Temple's inequality for a sextic potential in two dimensions

(a) A particle in two dimensions has H = −∇² + V with V = r⁶/2 − r⁴ − r² (ħ²/2m = 1). E₀ is its lowest energy. Enclose E₀ from the mean and variance of H in simple states, with a proved bound on the next level.
(b) E₀ is its lowest energy with angular momentum ℓ = 2. The rest is as in (a).

Bounds are rounded outwards (lower ones down, upper ones up), and energy variances are rounded up. Gaps and percentages come from the rounded numbers as printed.

(a) The ground state has no node, so work among radial states. Here ∇²ψ = ψ″ + ψ′/r, with weight r.

Let E₁ be the next level in this sector. The harmonic potential V₀ = 9r²/4 has levels eₙ = (3/2)(4n + 2). Since
  V − V₀ + 27/4 = r⁶/2 − r⁴ − 13r²/4 + 27/4 = (1/2)r²(r² − 7/3)² + (4/3)(r² − 9/4)² + r²/36 ≥ 0
min–max gives E₁ ≥ 9 − 27/4 = 9/4.

If E₁ ≥ ρ, then (H − E₀)(H − ρ) ≥ 0, so a state of mean energy η < ρ and variance σ² gives Temple's bounds η − σ²/(ρ − η) ≤ E₀ ≤ η. Take ρ = 9/4.

For ψ = φ = e^(−3r²/4), (H − 3)ψ = (r⁶/2 − r⁴ − 13r²/4)φ. Averaging over the normalized φ², ⟨rⁿ⁺²⟩/⟨rⁿ⟩ = (n + 2)/3, so ⟨r²⟩ = 2/3, ⟨r⁴⟩ = 8/9, ⟨r⁶⟩ = 16/9, ⟨r⁸⟩ = 128/27, ⟨r¹⁰⟩ = 1280/81 and ⟨r¹²⟩ = 5120/81. Then
  (ψ, (H − 3)ψ) = ⟨r⁶/2 − r⁴ − 13r²/4⟩ = 8/9 − 8/9 − 13/6 = −13/6
  ‖(H − 3)ψ‖² = ⟨r¹²/4 − r¹⁰ − 9r⁸/4 + 13r⁶/2 + 169r⁴/16⟩ = 1280/81 − 1280/81 − 32/3 + 104/9 + 169/18 = 185/18
so η = 3 − 13/6 = 5/6 and σ² = 185/18 − (13/6)² = 67/12. Thus E₀ ≥ 5/6 − (67/12)/(9/4 − 5/6) = −317/102 > −3.11.

For ψ = (1 + r²)φ with φ = e^(−r²), Hψ = (r⁸/2 − r⁶/2 − 6r⁴ + 7r²)φ. Averaging over the normalized φ², ⟨rⁿ⁺²⟩/⟨rⁿ⟩ = (n + 2)/4, so ⟨r²⟩ = 1/2, ⟨r⁴⟩ = 1/2, ⟨r⁶⟩ = 3/4, ⟨r⁸⟩ = 3/2, ⟨r¹⁰⟩ = 15/4, ⟨r¹²⟩ = 45/4, ⟨r¹⁴⟩ = 315/8 and ⟨r¹⁶⟩ = 315/2. Then
  ‖ψ‖² = ⟨r⁴ + 2r² + 1⟩ = 1/2 + 1 + 1 = 5/2
  (ψ, Hψ) = ⟨r¹⁰/2 − 13r⁶/2 + r⁴ + 7r²⟩ = 15/8 − 39/8 + 1/2 + 7/2 = 1
  ‖Hψ‖² = ⟨r¹⁶/4 − r¹⁴/2 − 23r¹²/4 + 13r¹⁰ + 29r⁸ − 84r⁶ + 49r⁴⟩ = 315/8 − 315/16 − 1035/16 + 195/4 + 87/2 − 63 + 49/2 = 35/4
so η = 1/(5/2) = 2/5 and σ² = (35/4)/(5/2) − (2/5)² = 167/50. Thus E₀ ≥ 2/5 − (167/50)/(9/4 − 2/5) = −52/37 > −1.41.

For ψ = (1 + r² + r⁴)φ with φ = e^(−3r²/2), Hψ = (r¹⁰/2 − r⁸/2 − 21r⁶/2 + 19r⁴ − 8r² + 2)φ. Averaging over the normalized φ², ⟨rⁿ⁺²⟩/⟨rⁿ⟩ = (n + 2)/6, so ⟨r²⟩ = 1/3, ⟨r⁴⟩ = 2/9, ⟨r⁶⟩ = 2/9, ⟨r⁸⟩ = 8/27, ⟨r¹⁰⟩ = 40/81, ⟨r¹²⟩ = 80/81, ⟨r¹⁴⟩ = 560/243, ⟨r¹⁶⟩ = 4480/729, ⟨r¹⁸⟩ = 4480/243 and ⟨r²⁰⟩ = 44800/729. Then
  ‖ψ‖² = ⟨r⁸ + 2r⁶ + 3r⁴ + 2r² + 1⟩ = 8/27 + 4/9 + 2/3 + 2/3 + 1 = 83/27
  (ψ, Hψ) = ⟨r¹⁴/2 − 21r¹⁰/2 + 8r⁸ + r⁶/2 + 13r⁴ − 6r² + 2⟩ = 280/243 − 140/27 + 64/27 + 1/9 + 26/9 − 2 + 2 = 325/243
  ‖Hψ‖² = ⟨r²⁰/4 − r¹⁸/2 − 41r¹⁶/4 + 59r¹⁴/2 + 333r¹²/4 − 389r¹⁰ + 527r⁸ − 346r⁶ + 140r⁴ − 32r² + 4⟩ = 11200/729 − 2240/243 − 45920/729 + 16520/243 + 740/9 − 15560/81 + 4216/27 − 692/9 + 280/9 − 32/3 + 4 = 3620/729
so η = (325/243)/(83/27) = 325/747 and σ² = (3620/729)/(83/27) − (325/747)² < 1.43. Thus E₀ ≥ 325/747 − 1.43/(9/4 − 325/747) > −0.36.

So −0.36 ≤ E₀ ≤ 0.40, a gap of 32% of the zero-point energy (2.38). Numerically (uncertified) E₀ ≈ 0.243. On the same scale the lower bounds −3.11, −1.41 and −0.36 miss it by 141%, 69% and 25%, and the upper bounds 0.84, 0.40 and 0.44 by 25%, 6.6% and 8.3%. By Eckart's inequality the last state has a squared overlap of at least (ρ − η)/(ρ − E₀) ≥ (5423/2988)/(9/4 + 0.36) ≥ 0.69 with the true one.

(b) Writing ψ = r²e^(2iθ)f(r) makes f a radial function in 6 dimensions, with ∇²f = f″ + 5f′/r and weight r⁵.

The harmonic potential V₀ = 4r² has levels eₙ = 2(4n + 6). Since
  V − V₀ + 11 = r⁶/2 − r⁴ − 5r² + 11 = (r² − 8/3)²(r²/2 + 2/3) + (r² − 5/2)² + 1/108 ≥ 0
min–max gives E₁ ≥ 20 − 11 = 9.

Take ρ = 9.

For f = φ = e^(−r²), (H − 12)f = (r⁶/2 − r⁴ − 5r²)φ. Averaging over the normalized φ², ⟨rⁿ⁺²⟩/⟨rⁿ⟩ = (n + 6)/4, so ⟨r²⟩ = 3/2, ⟨r⁴⟩ = 3, ⟨r⁶⟩ = 15/2, ⟨r⁸⟩ = 45/2, ⟨r¹⁰⟩ = 315/4 and ⟨r¹²⟩ = 315. Then
  (f, (H − 12)f) = ⟨r⁶/2 − r⁴ − 5r²⟩ = 15/4 − 3 − 15/2 = −27/4
  ‖(H − 12)f‖² = ⟨r¹²/4 − r¹⁰ − 4r⁸ + 10r⁶ + 25r⁴⟩ = 315/4 − 315/4 − 90 + 75 + 75 = 60
so η = 12 − 27/4 = 21/4 and σ² = 60 − (27/4)² = 231/16. Thus E₀ ≥ 21/4 − (231/16)/(9 − 21/4) = 7/5 = 1.4.

For f = (1 + 3r²/2)φ with φ = e^(−3r²/2), (H − 5)f = (3r⁸/4 − r⁶ − 16r⁴ + 55r²/2 − 5)φ. Averaging over the normalized φ², ⟨rⁿ⁺²⟩/⟨rⁿ⟩ = (n + 6)/6, so ⟨r²⟩ = 1, ⟨r⁴⟩ = 4/3, ⟨r⁶⟩ = 20/9, ⟨r⁸⟩ = 40/9, ⟨r¹⁰⟩ = 280/27, ⟨r¹²⟩ = 2240/81, ⟨r¹⁴⟩ = 2240/27 and ⟨r¹⁶⟩ = 22400/81. Then
  ‖f‖² = ⟨9r⁴/4 + 3r² + 1⟩ = 3 + 3 + 1 = 7
  (f, (H − 5)f) = ⟨9r¹⁰/8 − 3r⁸/4 − 25r⁶ + 101r⁴/4 + 20r² − 5⟩ = 35/3 − 10/3 − 500/9 + 101/3 + 20 − 5 = 13/9
  ‖(H − 5)f‖² = ⟨9r¹⁶/16 − 3r¹⁴/2 − 23r¹² + 293r¹⁰/4 + 387r⁸/2 − 870r⁶ + 3665r⁴/4 − 275r² + 25⟩ = 1400/9 − 1120/9 − 51520/81 + 20510/27 + 860 − 5800/3 + 3665/3 − 275 + 25 = 4295/81
so η = 5 + (13/9)/7 = 328/63 and σ² = (4295/81)/7 − (13/63)² < 7.54. Thus E₀ ≥ 328/63 − 7.54/(9 − 328/63) > 3.21.

So 3.21 ≤ E₀ ≤ 5.21, a gap of 30% of the height above the bottom of the well (6.67). Numerically (uncertified) E₀ ≈ 4.539. On the same scale the lower bounds 1.40 and 3.21 miss it by 47% and 20%, and the upper bounds 5.25 and 5.21 by 11% and 10%. By Eckart's inequality the last state has a squared overlap of at least (ρ − η)/(ρ − E₀) ≥ (239/63)/(9 − 3.21) ≥ 0.65 with the true one.